Local energies for Rydberg atoms with blockade on a square with a triangular roof

The bonds ⟨ij⟩ are 1–2, 1–4, 1–5, 2–3, 2–5, 3–4. Each atom is 0 or 1 (excited, at energy δ), and bonded atoms are never both excited. Each allowed flip has amplitude −g. Enclose the lowest eigenvalue E₀ for
  (a) g = 1; δ = 0
  (b) g = 1; δ = −2
  (c) g = 1; δ = 1

Bounds are rounded outwards (lower ones down, upper ones up). Percentages come from the rounded numbers as printed.

(a) No off-diagonal element is positive, so by Perron–Frobenius some ground state is nonnegative and has every symmetry. Up to the site permutation (1 2)(3 4), the amplitudes (with their weights) are ψ₁ on 00000 (1), ψ₂ on 10000 (2), ψ₃ on 00100 (2), ψ₄ on 00001 (1), ψ₅ on 10100 (2), ψ₆ on 00101 (2). The weight w counts the configurations that share an amplitude. H is symmetric for the squared norm Σ wψ², and ⟨H⟩ = Σ wψ(Hψ)/Σ wψ². On the amplitudes, H acts as
  (Hψ)₁ = −2ψ₂ − 2ψ₃ − ψ₄
  (Hψ)₂ = −ψ₁ − ψ₅
  (Hψ)₃ = −ψ₁ − ψ₅ − ψ₆
  (Hψ)₄ = −ψ₁ − 2ψ₆
  (Hψ)₅ = −ψ₂ − ψ₃
  (Hψ)₆ = −ψ₃ − ψ₄
The row sums are −5, −2, −3, −3, −2, −2, so E₀ ≥ −5 (Gershgorin).

For any positive ψ, the lowest level is a weighted average of the entry-by-entry ratios Hψ/ψ, as the overlap of ψ with that nonnegative ground state shows. So the least ratio is a lower bound (Barta), while ⟨H⟩ is an upper bound. ψ = (5, 3, 3, 3, 2, 2) gives Hψ = (−15, −7, −9, −9, −6, −6), with ratios of about −3, −2.33, −3, −3, −3, −3. The least gives E₀ ≥ −3, and ⟨H⟩ = (−75 − 42 − 54 − 27 − 24 − 24)/(25 + 18 + 18 + 9 + 8 + 8) = −123/43 ≤ −2.8604.

ψ = (85, 41, 54, 56, 33, 38) gives Hψ = (−246, −118, −156, −161, −95, −110), with ratios of about −2.89, −2.88, −2.89, −2.875, −2.88, −2.89. The least gives E₀ ≥ −55/19 ≥ −2.8948, and ⟨H⟩ = (−20910 − 9676 − 16848 − 9016 − 6270 − 8360)/(7225 + 3362 + 5832 + 3136 + 2178 + 2888) ≤ −2.8869.

Hence −2.8948 ≤ E₀ ≤ −2.8869, a gap of 0.27% of the trial energy's depth below the best unsymmetrized configuration (at 0). Numerically (uncertified) E₀ ≈ −2.88698, so the lower bound has 99% of the slack.

(b) Now
  (Hψ)₁ = −2ψ₂ − 2ψ₃ − ψ₄
  (Hψ)₂ = −ψ₁ − 2ψ₂ − ψ₅
  (Hψ)₃ = −ψ₁ − 2ψ₃ − ψ₅ − ψ₆
  (Hψ)₄ = −ψ₁ − 2ψ₄ − 2ψ₆
  (Hψ)₅ = −ψ₂ − ψ₃ − 4ψ₅
  (Hψ)₆ = −ψ₃ − ψ₄ − 4ψ₆
The row sums are −5, −4, −5, −5, −6, −6, so E₀ ≥ −6.

ψ = (3, 2, 4, 4, 4, 5) gives Hψ = (−16, −11, −20, −21, −22, −28), with ratios of about −5.33, −5.5, −5, −5.25, −5.5, −5.6. The least gives E₀ ≥ −28/5 = −5.6, and ⟨H⟩ = (−48 − 44 − 160 − 84 − 176 − 280)/(9 + 8 + 32 + 16 + 32 + 50) = −264/49 ≤ −5.3877.

ψ = (10, 7, 13, 14, 14, 19) gives Hψ = (−54, −38, −69, −76, −76, −103), with ratios of about −5.4, −5.43, −5.31, −5.43, −5.43, −5.42. The least gives E₀ ≥ −38/7 ≥ −5.4286, and ⟨H⟩ = (−540 − 532 − 1794 − 1064 − 2128 − 3914)/(100 + 98 + 338 + 196 + 392 + 722) = −4986/923 ≤ −5.4019.

ψ = (35, 25, 44, 49, 49, 66) gives Hψ = (−187, −134, −238, −265, −265, −357), with ratios of about −5.34, −5.36, −5.41, −5.41, −5.41, −5.41. The least gives E₀ ≥ −119/22 ≥ −5.4091, and ⟨H⟩ = (−6545 − 6700 − 20944 − 12985 − 25970 − 47124)/(1225 + 1250 + 3872 + 2401 + 4802 + 8712) ≤ −5.4023.

Hence −5.4091 ≤ E₀ ≤ −5.4023, a gap of 0.48% of the trial energy's depth below the best unsymmetrized configuration (at −4). Numerically E₀ ≈ −5.40251, so the lower bound has 97% of the slack.

(c) Now
  (Hψ)₁ = −2ψ₂ − 2ψ₃ − ψ₄
  (Hψ)₂ = −ψ₁ + ψ₂ − ψ₅
  (Hψ)₃ = −ψ₁ + ψ₃ − ψ₅ − ψ₆
  (Hψ)₄ = −ψ₁ + ψ₄ − 2ψ₆
  (Hψ)₅ = −ψ₂ − ψ₃ + 2ψ₅
  (Hψ)₆ = −ψ₃ − ψ₄ + 2ψ₆
The row sums are −5, −1, −2, −2, 0, 0, so E₀ ≥ −5.

ψ = (4, 2, 2, 2, 1, 1) gives Hψ = (−10, −3, −4, −4, −2, −2), with ratios −2.5, −1.5, −2, −2, −2, −2. The least gives E₀ ≥ −5/2 = −2.5, and ⟨H⟩ = (−40 − 12 − 16 − 8 − 4 − 4)/(16 + 8 + 8 + 4 + 2 + 2) = −21/10 = −2.1.

ψ = (13, 5, 6, 6, 3, 3) gives Hψ = (−28, −11, −13, −13, −5, −6), with ratios of about −2.15, −2.2, −2.17, −2.17, −1.67, −2. The least gives E₀ ≥ −11/5 = −2.2, and ⟨H⟩ = (−364 − 110 − 156 − 78 − 30 − 36)/(169 + 50 + 72 + 36 + 18 + 18) = −258/121 ≤ −2.1322.

ψ = (88, 34, 40, 41, 18, 20) gives Hψ = (−189, −72, −86, −87, −38, −41), with ratios of about −2.15, −2.12, −2.15, −2.12, −2.11, −2.05. The least gives E₀ ≥ −2.15, and ⟨H⟩ = (−16632 − 4896 − 6880 − 3567 − 1368 − 1640)/(7744 + 2312 + 3200 + 1681 + 648 + 800) ≤ −2.1350.

Hence −2.15 ≤ E₀ ≤ −2.1350, a gap of 0.70% of the trial energy's depth below the best unsymmetrized configuration (at 0). Numerically E₀ ≈ −2.1352, so the lower bound has 99% of the slack.